Bounds from closed walks for the attractive Hubbard model on the Bernal stack of honeycomb lattices at n = 1

Spin-½ electrons move on an infinite three-dimensional lattice with sites A, B, C and D in each cell. Each cell's bonds, with the far end's cell offset in brackets, are of two types:
  α (in the layers): A–B, C–D, B–A(1,0,0), D–C(1,0,0), B–A(0,1,0), D–C(0,1,0)
  β (between layers): B–C, C–B(0,0,1)
Coordination numbers are 3 for A and D, and 5 for B and C.

  H = −Σ_bonds t T_ij + Σ_sites U d_i,

with T_ij = Σ_σ (c†_iσ c_jσ + h.c.), n_i = n_i↑ + n_i↓ and d_i = n_i↑ n_i↓. Here t = 1 and U = −3. There is n = 1 electron per site, and e is the ground-state energy per site. What do closed walks prove about e and ⟨d⟩?

Bounds are rounded outwards (lower ones down, upper ones up). Gaps come from the printed bounds, as does the percentage after “at least”, which is rounded down.

The Langer–Mattis bound. The lattice is bipartite, with A and C on one side and B and D on the other, so averaging over particle–hole conjugation makes every ⟨n_iσ⟩ = ½. Then b_iσ = (2n_i,−σ − 1)c_iσ has {b, b†} = 1 and ⟨{c, b†}⟩ = 0, so c and b obey Pauli's principle as two orbitals would. Since d = (c†b + b†c)/4 + n_σ/2, H is quadratic in them apart from U/4 per site, and a level ε of the hopping matrix gives the block [[ε, −0.375], [−0.375, 0]] for each spin. Filling the negative levels gives
  e ≥ −0.75 − avg √(ε² + 0.5625),
where avg is the mean over that matrix's spectrum. The Fermi sea in a staggered potential ±Δ, averaged over its sign, has ⟨d_i⟩ = ¼ + m_i², m_i being its staggered shift of ⟨n_i↑⟩. With |U|m² ≥ 2Δm − Δ²/|U|,
  e ≤ −0.75 + Δ²/3 − avg √(ε² + Δ²).

At wave vector k the levels solve ε⁴ − (8 + 4 cos k₁ + 4 cos k₂ + 2 cos k₃ + 4 cos(k₁ − k₂))ε² + 15 + 16 cos k₁ + 16 cos k₂ + 2 cos 2k₁ + 4 cos(k₁ + k₂) + 16 cos(k₁ − k₂) + 2 cos 2k₂ + 4 cos(2k₁ − k₂) + 4 cos(k₁ − 2k₂) + 2 cos(2k₁ − 2k₂) = 0. Let w count the walks of j steps to each site. Then Σw², averaged over the start, is M_2j = avg ε^2j.
  From A (and likewise D), by j:
    1: 1 on B(−1,0,0), B(0,−1,0), B. Σw² = 3.
    2: 3 on A; 1 on C(−1,0,−1), A(−1,0,0), C(−1,0,0), A(−1,1,0), C(0,−1,−1), A(0,−1,0), C(0,−1,0), C(0,0,−1), C, A(0,1,0), A(1,−1,0), A(1,0,0). Σw² = 21.
    3: 7 on 3 sites; 2 on 9 sites; 1 on 18 sites. Σw² = 201.
    4: 21 on A; 13 on 6 sites; 10 on 6 sites; 4 on 6 sites; 3 on A(0,0,−1), A(0,0,1); 2 on 18 sites; 1 on 24 sites. Σw² = 2265.
    5: 67 on 3 sites; 30 on 9 sites; 19 on 6 sites; 17 on 12 sites; 6 on 18 sites; 3 on 18 sites; 2 on 21 sites; 1 on 18 sites. Σw² = 28113.
    6: 201 on A; 163 on 6 sites; 114 on 6 sites; 78 on 6 sites; 57 on A(0,0,−1), A(0,0,1); 45 on 12 sites; 36 on 6 sites; 28 on 12 sites; 25 on 6 sites; 21 on 6 sites; 9 on 12 sites; 8 on 6 sites; 6 on 18 sites; 4 on 12 sites; 3 on 38 sites; 1 on 24 sites. Σw² = 371235.
  From B (and likewise C), by j:
    1: 1 on C(0,0,−1), A, C, A(0,1,0), A(1,0,0). Σw² = 5.
    2: 5 on B; 1 on D(−1,0,−1), B(−1,0,0), D(−1,0,0), B(−1,1,0), D(0,−1,−1), B(0,−1,0), D(0,−1,0), B(0,0,−1), D(0,0,−1), D, B(0,0,1), B(0,1,0), B(1,−1,0), B(1,0,0). Σw² = 39.
    3: 9 on C(0,0,−1), C; 7 on 3 sites; 2 on 15 sites; 1 on 14 sites. Σw² = 383.
    4: 39 on B; 14 on 6 sites; 13 on 8 sites; 4 on 6 sites; 3 on 12 sites; 2 on 18 sites; 1 on 14 sites. Σw² = 4339.
    5: 91 on C(0,0,−1), C; 67 on 3 sites; 36 on 12 sites; 30 on 3 sites; 19 on 6 sites; 17 on 8 sites; 6 on 18 sites; 4 on 12 sites; 3 on 30 sites; 2 on 3 sites; 1 on 14 sites. Σw² = 53895.
Carried on to j = 6, this gives M_2 = (2 × 3 + 2 × 5)/4 = 4, M_4 = (2 × 21 + 2 × 39)/4 = 30, M_6 = (2 × 201 + 2 × 383)/4 = 292, M_8 = (2 × 2265 + 2 × 4339)/4 = 3302, M_10 = 41004 and M_12 = 541470.

In x = ε², the square root has negative even derivatives and positive odd ones. So Gauss's quadrature overestimates its mean, and Radau's, with an extra node at x = 0, underestimates it.
  One Gauss node, at M_2: e ≥ −0.75 − √(4 + 0.5625) ≥ −2.8861.
  One Radau node, at M_4/M_2 = 7.5 with weight M_2²/M_4 = 8/15, and Δ = 1: −0.75 + 1/3 − (7/15) × 1 − (8/15)√(7.5 + 1) gives e ≤ −2.4382.
More nodes are zeros of the orthogonal polynomials P_(j+1) = εP_j − a_j P_(j−1), with a_j = 4, 3.5, 67/14, 2022/469, 288932/67737, ≈4.2203. Numbers marked ≈ are rounded from exact fractions, which the later steps use. An equation with ≈ has rounded coefficients, and the nodes solve the exact one. Each sum is of weight × square root, and its bound is certified from unrounded values.
  Gauss, to M_6: 7x² − 86x + 134 = 0 at 1.831032 and 10.454682; 0.748486 × 1.547104 + 0.251514 × 3.319214 ≈ 1.992814, so e ≥ −2.7429.
  Radau, to M_8, Δ = 0.8: 67x² − 1112x + 3449 = 0 at 4.12866 and 12.46835; 0.29313 × 0.80000 + 0.57718 × 2.18373 + 0.12969 × 3.62055 ≈ 1.96446, so e ≤ −2.5011.
  Gauss, to M_10: 1011x³ − 21092x² + 105025x − 82552 = 0 at 0.96404, 6.16929 and 13.72918; 0.52833 × 1.23553 + 0.39484 × 2.59457 + 0.07683 × 3.78043 ≈ 1.96766, so e ≥ −2.7177.
  Radau, to M_12, Δ = 0.73: x³ − 25.083x² + 173.93x − 298.91 ≈ 0 at 2.57942, 7.97765 and 14.52579; 0.21305 × 0.73000 + 0.48348 × 1.76418 + 0.25278 × 2.91728 + 0.05069 × 3.88055 ≈ 1.94261, so e ≤ −2.5149.
Walks of 16 steps give −2.7115 ≤ e ≤ −2.5196, and of 24 steps give −2.7091 ≤ e ≤ −2.5220, and of 32 steps give −2.7087 ≤ e ≤ −2.5224, in <0.1 s. By Radau's rule the lower formula is at most −2.7085.

Anderson's bound instead spreads one cell of H − μN over equivalent terms of an operator h on the sites C000 A001 B001 C001 A011 A101, numbered from 1, and takes its lowest level over all particle numbers. Sites are named by position, so B100 is site B of cell (1,0,0). The best weights, at μ = −1.5, round to
  h = −6(T_23 + T_35 + T_36)/3 − 2(T_13 + T_34)/2 − 6(d_2 + d_5 + d_6)/3 − 6 d_3 + 3(n_2 + n_5 + n_6)/3 + 3 n_3.
With 0, 1, 2, … electrons the lowest levels are about 0.00, −2.00, −5.499, −5.499, −5.499, −5.499, −5.499, −5.499, −5.499, −5.499, −5.499, −2.00, 0.00. The proved minimum gives e ≥ [−5.4986 − 1.5 × 4]/4 ≥ −2.8747.
Below, U varies, and the best bounds' gap is relative to U/2 minus the upper bound.
U | Langer–Mattis | cluster | upper bound | gap
−0.75 | −1.9575 | −2.1100 | −1.9284 | 1.9%
−1.5 | −2.1880 | −2.3569 | −2.1185 | 5.1%
−3 | −2.7087 | −2.8747 | −2.5224 | 18%
−6 | −3.8987 | −4.0060 | −3.6127 | 47%
−12 | −6.5718 | −6.5831 | −6.3256 | 76%
The cluster is better in no row. At large |U| the two formulas tend to U/2 − 8/|U| and U/2 − 4/|U|.

At U = −3, a Hartree–Fock state (densities that differ by up to 1.05 on equivalent sites) improves the upper bound to −2.5256, so at least 1% of the gap between the two 32-step bounds lies on the upper side. Thus −2.7087 ≤ e ≤ −2.5256. The lower bound comes from walks of 32 steps, by a separate certificate that is not shown. Since e is concave in U with slope ⟨d⟩, the chord to U = 0 gives ⟨d⟩ ≥ (−1.7546 + 2.5256)/3 ≥ 0.257, and that to U = −12 gives ⟨d⟩ ≤ (−2.5256 + 6.5718)/9 ≤ 0.450. The bound −1.7546 at U = 0 is from the same Gauss rule. Uncertified, the lower formula's slope is 0.368, and the best trial state has 0.298.